Is there a bond in the 7hδ state of NH⁷⁺?

An electron in ℝ³ has H = −½Δ − 7/r_A − 1/r_B in atomic units, with A and B fixed R apart. In ξ = (r_A+r_B)/R and η = (r_B−r_A)/R, the level that becomes 7h in the united atom, 7hδ, has axial angular momentum m = 2, one node in ξ and 3 nodes in η. With its energy E(R), does W = E + 7/R have a well, or dip under its limit at infinite R?

Bounds are rounded outwards (lower ones down, upper ones up), with distances after "good to" rounded up. The percentage and the limit on t come from the printed numbers, and are rounded down.

4dδ, 5fδ, 6gδ and 7hδ never cross, so at large R they end at −49/32 (n = 4 on A), −49/50 (n = 5 on A), −49/72 (n = 6 on A) and −1/2 (n = 7 on A), 7hδ with parabolic numbers n₁ = 1, n₂ = 3. There W ≈ −1/2 + 6/R − 3/R² + 12/R³ (uncertified), which repels at long range through the charges 1 and 6 of the fragments.

With E = −2p²/R², 2r_Ar_B(H−E) is the sum of X = −∂(ξ²−1)∂ + 4/(ξ²−1) + p²(ξ²−1) − 8Rξ on ξ > 1 and Y = −∂(1−η²)∂ + 4/(1−η²) + p²(1−η²) − 6Rη on |η| < 1. X's second eigenvalue α and Y's fourth β grow with p and cancel at the level, so 7hδ lies above a trial energy exactly when α + β > 0 there. On Laguerre and Legendre series, X and Y are diagonal plus a sum of squares. Dropping the squares beyond a cut gives exact floors under α and β, and zeroing the coefficients beyond it gives ceilings. At R = 14, cuts at N Laguerre and L Legendre terms give:
N | L | W ≥ | W ≤ | above −1/2?
3 | 5 | −0.934 | 0.101 | undecided
3 | 7 | −0.572 | 0.016 | undecided
3 | 9 | −0.264 | −0.044 | yes
3 | 11 | −0.122 | −0.072 | yes
4 | 13 | −0.083 | −0.079 | yes

By the virial theorem the product RE falls as R grows, with slope −⟨−½Δ⟩. So a floor under E at R keeps W ≥ −1/2 inwards as far as (RE + 7)/(−1/2). From R = 80:
E(80) ≥ −0.513, so RW ≥ 80×(−0.513) + 7 = −34.04, good to 69.
E(69) ≥ −0.516, so RW ≥ 69×(−0.516) + 7 = −28.604, good to 58.
E(58) ≥ −0.519, so RW ≥ 58×(−0.519) + 7 = −23.102, good to 47.
E(47) ≥ −0.523, so RW ≥ 47×(−0.523) + 7 = −17.581, good to 36.
E(36) ≥ −0.53, so RW ≥ 36×(−0.53) + 7 = −12.08, good to 25.
E(25) ≥ −0.544, so RW ≥ 25×(−0.544) + 7 = −6.6, good to 14.
E(14) ≥ −0.58, so RW ≥ 14×(−0.58) + 7 = −1.12, good to 3.
E(3) ≥ −0.662, so RW ≥ 3×(−0.662) + 7 = 5.014, which isn't negative.
These 8 steps (0.1 s) prove W ≥ −1/2 for all R ≤ 80. They exclude neither a well above −1/2 nor one beyond 80. The 6/R alone would allow steps of 6/(1/2) ≈ 12; the first is 11, and the shortest but the last 11.

At R = 14, E ≤ −0.5798 lies at least 0.0798 under −1/2, which is at least 15.9% of the repulsion 7/14. Multiplying both charges by t and dividing R by t multiplies E by t² and the repulsion by t³, so 7hδ would dip under its limit for t < 0.159.